Chiral two-photon Rabi model: lowest level of a sector

A doublet (σz = ±1, σ₊ = σ₋† = |↑⟩⟨↓|) couples to untruncated oscillators a and b. In units of a's quantum,
H = a†a + b†b + 2.5σz + 0.2(a²σ₊ + a†²σ₋) + 0.2(b†²σ₊ + b²σ₋).
Enclose the lowest energy E among the states that H connects to |0,0,↓⟩ (no quanta in a, none in b).

Bounds are rounded outwards (lower ones down, upper ones up). Gaps, misses and percentage errors come from the printed numbers.

a²σ₊ annihilates |0,0,↓⟩, and b†²σ₊ and a†²σ₋ alternately generate |0,0,↓⟩, |0,2,↑⟩, |2,2,↓⟩, |2,4,↑⟩, |4,4,↓⟩, …. In this chain d(n) = ⟨n|H|n⟩ and β(n) = ⟨n−1|H|n⟩², counting sites from 0.
|2j,2j,↓⟩: d(2j) = 2j + 2j − 2.5 = 4j − 2.5, β(2j) = 0.04(2j)(2j−1).
|2j,2j+2,↑⟩: d(2j+1) = 2j + (2j+2) + 2.5 = 4j + 4.5, β(2j+1) = 0.04(2j+2)(2j+1).
Thus d = −2.5, 4.5, 1.5, 8.5, 5.5, 12.5, 9.5, 16.5, … and β = 0, 0.08, 0.08, 0.48, 0.48, 1.2, 1.2, 2.24, ….

For any weight q > 0, a link can lower the energy by at most qψ(n)² + (β/q)ψ(n−1)², by a completed square. So H ≥ diag R, with R(n) = d(n) − q(n) − β(n+1)/q(n+1) and q(0) = 0. The weights q(2j) = 1.6(2j) and q(2j+1) = 1.6(2j+2) give
R(2j) = 4j − 2.5 − 1.6(2j) − 0.025(2j+1) = 0.75j − 2.525,
R(2j+1) = 4j + 4.5 − 1.6(2j+2) − 0.025(2j+1) = 0.75j + 1.275.
So R = −2.525, 1.275, −1.775, 2.025, −1.025, … and E ≥ R(0) = −2.525.

Now keep sites 0 to 3 exact. Beyond site 3, R(n) ≥ R(4) = −1.025 ≥ x = −2.5116, so there the pivots of H − x, eliminated inwards by p(n) = d(n) − x − β(n+1)/p(n+1), are at least q(n). From q(4) = 6.4, rounding down:
p(3): 11.0116 − 0.48/6.4 → 10.9366
p(2): 4.0116 − 0.48/10.9366 → 3.9677
p(1): 7.0116 − 0.08/3.9677 → 6.9914
p(0): 0.0116 − 0.08/6.9914 → 0.0001
All are positive, so E ≥ −2.5116. The state ψ = (50, −2) has Σψ² = 2504 and Σdψ² = −6250 + 18 = −6232, and the links subtract 2(100√0.08) ≥ 56.56, so ⟨H⟩ ≤ (−6232 − 56.56)/2504 ≤ −2.5114.

The coupling lowers the level by S = d(0) − E ≈ 0.0114. Each row is a separate certificate, whose pivots keep more digits than the worked ones.
last site kept | lower (pivots) | upper (chain cut there) | gap/S | time
1 | −2.511451 | −2.511409 | 0.0037 | 3 ms
2 | −2.51144309 | −2.51144246 | 5.5e-5 | 3 ms
3 | −2.5114428272 | −2.5114428246 | 2.3e-7 | 3 ms

The bound −2.525 misses by 119% of S, of which 46% is ⟨R⟩ − R(0) and 54% the dropped squares. Uncertified, ⟨a†a⟩ ≈ 1.67e-5, ⟨b†b⟩ ≈ 0.00328 and ⟨σz⟩ ≈ −0.997.

Second-order perturbation theory about site 0 gives −2.5 − 0.08/7 ≈ −2.51142857, which is too high by 0.13% of S. Fourth order adds (0.08/7²)(0.08/7 − 0.08/4) ≈ −0.00001399, and the sum, −2.51144256, is too high by 0.0023% of S.

With the couplings scaled by λ, new round weights, and the miss and S taken from each row's upper bound:
λ | bound from the least R | E | its miss/S
0.25 | −2.502000 | [−2.500715, −2.500714] | 180%
0.5 | −2.50625 | [−2.50286, −2.50285] | 119%
1.5 | −2.5563 | [−2.5258, −2.5257] | 119%
2 | −2.6000 | [−2.5460, −2.5459] | 118%
3 | −2.725 | [−2.605, −2.604] | 116%